Weighted clusters for a compass-type model on the bilayer triangular lattice, K = (1, 0.3, 0.3)

Spins 1/2 with Pauli matrices σ = (X, Y, Z) sit on the infinite bilayer triangular lattice. Its 2D cell has two sites (A1, A2), and A1(1,0) is A1 shifted by (1,0) cells. Each cell's seven bonds form three symmetry classes:
class 1, K₁ = 1: x-bonds A1–A1(1,0), A2–A2(0,1); y-bonds A1–A1(0,1), A2–A2(1,0) (in a layer, making separate nets)
class 2, K₂ = 0.3: z-bonds A1–A1(1,−1), A2–A2(1,−1) (in a layer, making chains)
class 3, K₃ = 0.3: z-bond A1–A2 (rungs, making dimers)
H = Σ K σᵞᵢσᵞⱼ counts each bond once. Here γ is the bond's own axis. Bound the ground-state energy per site, e.

Bounds are rounded outwards (lower ones down, upper ones up). Unless stated otherwise, gaps and percentages come from the printed numbers.

Let k₁, k₂, k₃ be the means of ⟨σᵞσᵞ⟩ over each class. Then e = 2k₁ + 0.3 k₂ + 0.15 k₃. A symmetry that permutes the bonds' axes permutes X, Y and Z with them, by a rotation that includes time reversal if the permutation is odd. A site's half of its bonds splits by axis into anticommuting sums, with norms (1, 1, 0.45) at A1. Their squares add, so e ≥ −√(1² + 1² + 0.45²) ≥ −1.4841.

Any state bounds e from above. These repeat a unit along the given cell vectors, perhaps with commuting or disjoint gates on top, so that interval arithmetic can evaluate them on the infinite lattice.
optimized unit | repeated by | e ≤
four unentangled spins | (1,1) (1,−1) | −1 + 10⁻⁶
four spins with 14 commuting gates exp(−iθSᶻSᶻ), one a bond, in local axes | (1,1) (1,−1) | −1.1362
two 10-site clusters | (3,−1) (2,−4) | −1.0971
two 12-site clusters joined by six 4-site gates | (3,−3) (1,3) | −1.1350

For Anderson's cluster bound, spread one cell's total couplings, 4 for k₁, 0.6 for k₂ and 0.3 for k₃, over the matching terms in a cluster, to make an operator W. Averaged over its symmetry copies, ⟨W⟩ = 2e in the ground state, so e ≥ λ/2 for its lowest eigenvalue λ. The weights can be tuned, and other terms added with weights that cancel over equivalent places, since neither changes that average. These are five of 36 clusters tried with tuned weights, each the best trade-off of bound and simplicity in its size range, except III, picked as a weaker contrast:
I, a triangle with three of its twelve neighbours: A1, A1(1,0), A1(0,1), A2, A1(1,−1), A1(−1,1)
II, A1 with its seven neighbours: A1, A2, A1(1,−1), A1(−1,1), A1(1,0), A1(−1,0), A1(0,1), A1(0,−1)
III, a class-3 bond with eight of its twelve neighbours: A1, A2, A1(1,0), A1(−1,0), A1(0,1), A1(0,−1), A2(1,0), A2(−1,0), A2(0,1), A2(0,−1)
IV, a triangle with eight of its twelve neighbours: A1, A1(1,0), A1(0,1), A1(1,1), A2, A1(1,−1), A1(−1,1), A1(−1,0), A1(0,−1), A1(2,0), A1(0,2)
V, a class-3 bond with its twelve neighbours: A1, A2, A1(1,−1), A1(−1,1), A2(1,−1), A2(−1,1), A1(1,0), A1(−1,0), A1(0,1), A1(0,−1), A2(1,0), A2(−1,0), A2(0,1), A2(0,−1)

The table has certified lower bounds on e, with the number of free weights in brackets. The gap is from a row's best bound to the best trial state's energy, relative to that energy's magnitude, 1.1362.
cluster | sites | bonds by class | equal weights | tuned weights | added pair terms | added four-site terms | gap | seconds
I | 6 | 4+3+1 | −1.4802 | −1.4046 (2) | −1.4046 (8) | −1.4025 (17) | 23% | 0.2
II | 8 | 8+4+1 | −1.3313 | −1.2972 (2) | −1.2972 (6) | −1.2865 (15) | 13% | 0.4
III | 10 | 8+4+5 | −1.4622 | −1.4523 (1) | −1.4523 (5) | not run | 28% | 0.3
IV | 11 | 12+6+1 | −1.2959 | −1.2583 (8) | −1.2486 (52) | not run | 9.9% | 10
V | 14 | 16+8+7 | −1.2973 | −1.2774 (4) | −1.2769 (18) | not run | 12% | 17
On IV, tuned weights close 24% of the gap from −1.2959 and added pair terms 6.1%. The 8 sites of II beat the 10 of III by 0.1658.

Number the sites of IV from 1 to 11. Each row's terms share its weight evenly.
for | terms | equal weight | mean in a ground state of that W | tuned weight
k₁ | 1–2, 1–3 | 2/3 | −0.516 | 1.3
k₁ | 1–8, 1–9 | 2/3 | −0.523 | 0.9
k₁ | 2–4, 3–4 | 2/3 | −0.544 | 0.57
k₁ | 2–6, 3–7 | 2/3 | −0.553 | 0.55
k₁ | 2–10, 3–11 | 2/3 | −0.690 | 0.29
k₁ | 6–9, 7–8 | 2/3 | −0.695 | 0.39
k₂ | 1–6, 1–7 | 0.2 | −0.142 | 0.28
k₂ | 2–3 | 0.1 | −0.103 | 0.2
k₂ | 4–10, 4–11 | 0.2 | −0.278 | 0.05
k₂ | 8–9 | 0.1 | −0.168 | 0.07
k₃ | 1–5 | 0.3 | −0.442 | 0.3
Equal weights let k₁ be −0.695 on 6–9 but −0.516 on the equivalent 1–2. Tuning gives these two terms the weights 0.20 and 0.65, and both means become −0.584 in a mixture of the tuned W's lowest states. With these rounded weights, interval Cholesky factorization proves W ≥ −2.5165, so e ≥ −1.2583.

That optimum still tells apart operators that the lattice makes equivalent. Added terms equalize the sets (a), (b) and (c) in turn, each the best of up to four tried, using six of the 44 further free weights.
set | added terms | mean just before its turn | weight
(a) | X₃X₆, Y₂Y₇ | 0.213 | −0.002
(a) | X₂X₁₁, Y₃Y₁₀ | −0.126 | −0.008
(a) | X₇X₉, Y₆Y₈ | 0.180 | 0.01
(b) | Z₁Z₁₀, Z₁Z₁₁ | 0.120 | 0.015
(b) | Z₂Z₈, Z₃Z₉ | −0.014 | −0.001
(b) | Z₄Z₆, Z₄Z₇ | −0.005 | −0.014
(c) | X₁X₁₀, Y₁Y₁₁ | 0.504 | −0.361
(c) | X₂X₈, Y₃Y₉ | 0.593 | 0.409
(c) | X₄X₇, Y₄Y₆ | 0.569 | −0.048
The eleven earlier weights are now 1.63, 1.464, 0.247, 0.308, −0.049, 0.4, 0.391, 0.088, 0.026, 0.095, 0.3. With this rounding, W ≥ −2.4980, so e ≥ −1.2490, a gain of 0.0093. With unrounded weights, the three steps bring 6.0%, 7.5% and 86.5% of the gain. The table's −1.2486 comes from a separate certificate, with all 52 free weights tuned to seven decimals.

The best lower bound is the table's entry for IV with added pair terms, whose certificate isn't printed. So −1.2486 ≤ e ≤ −1.1362, which is 0.1362 to 0.2486 below the unentangled state's −1. Diagonalizing 16 sites with periods (3,−1) (1,−3) gives an uncertified −1.2154.
uncertified mean | optimum of cluster IV | best trial state | difference × coefficient in e
k₁ | −0.5888 | −0.5531 | 0.0714
k₂ | −0.1336 | −0.0674 | 0.0199
k₃ | −0.2061 | −0.0655 | 0.0211
The last column adds up to 0.1124, which is cluster IV's gap.

Retuning cluster IV, without added terms, at other values of K₂ gives these bounds, beside its uncertified means:
K₂ | e ≥ | k₁ | k₂ | k₃
−0.3 | −1.2583 | −0.58 | 0.15 | −0.30
−0.1 | −1.2377 | −0.60 | 0.07 | −0.26
0.1 | −1.2378 | −0.60 | −0.07 | −0.26
0.5 | −1.2964 | −0.56 | −0.24 | −0.37
0.7 | −1.3542 | −0.52 | −0.36 | −0.44
1.1 | −1.5649 | −0.36 | −0.67 | −0.74
Used as a trial state at another K₂, the original ground state has energy e + (k₂)(K₂ − 0.3), which can't be below that row's bound. Since e ≤ −1.1362, K₂ = 1.1 gives k₂ ≥ (−1.5649 + 1.1362)/0.8 ≥ −0.536 and K₂ = −0.3 gives k₂ ≤ (−1.2583 + 1.1362)/(−0.6) ≤ 0.204.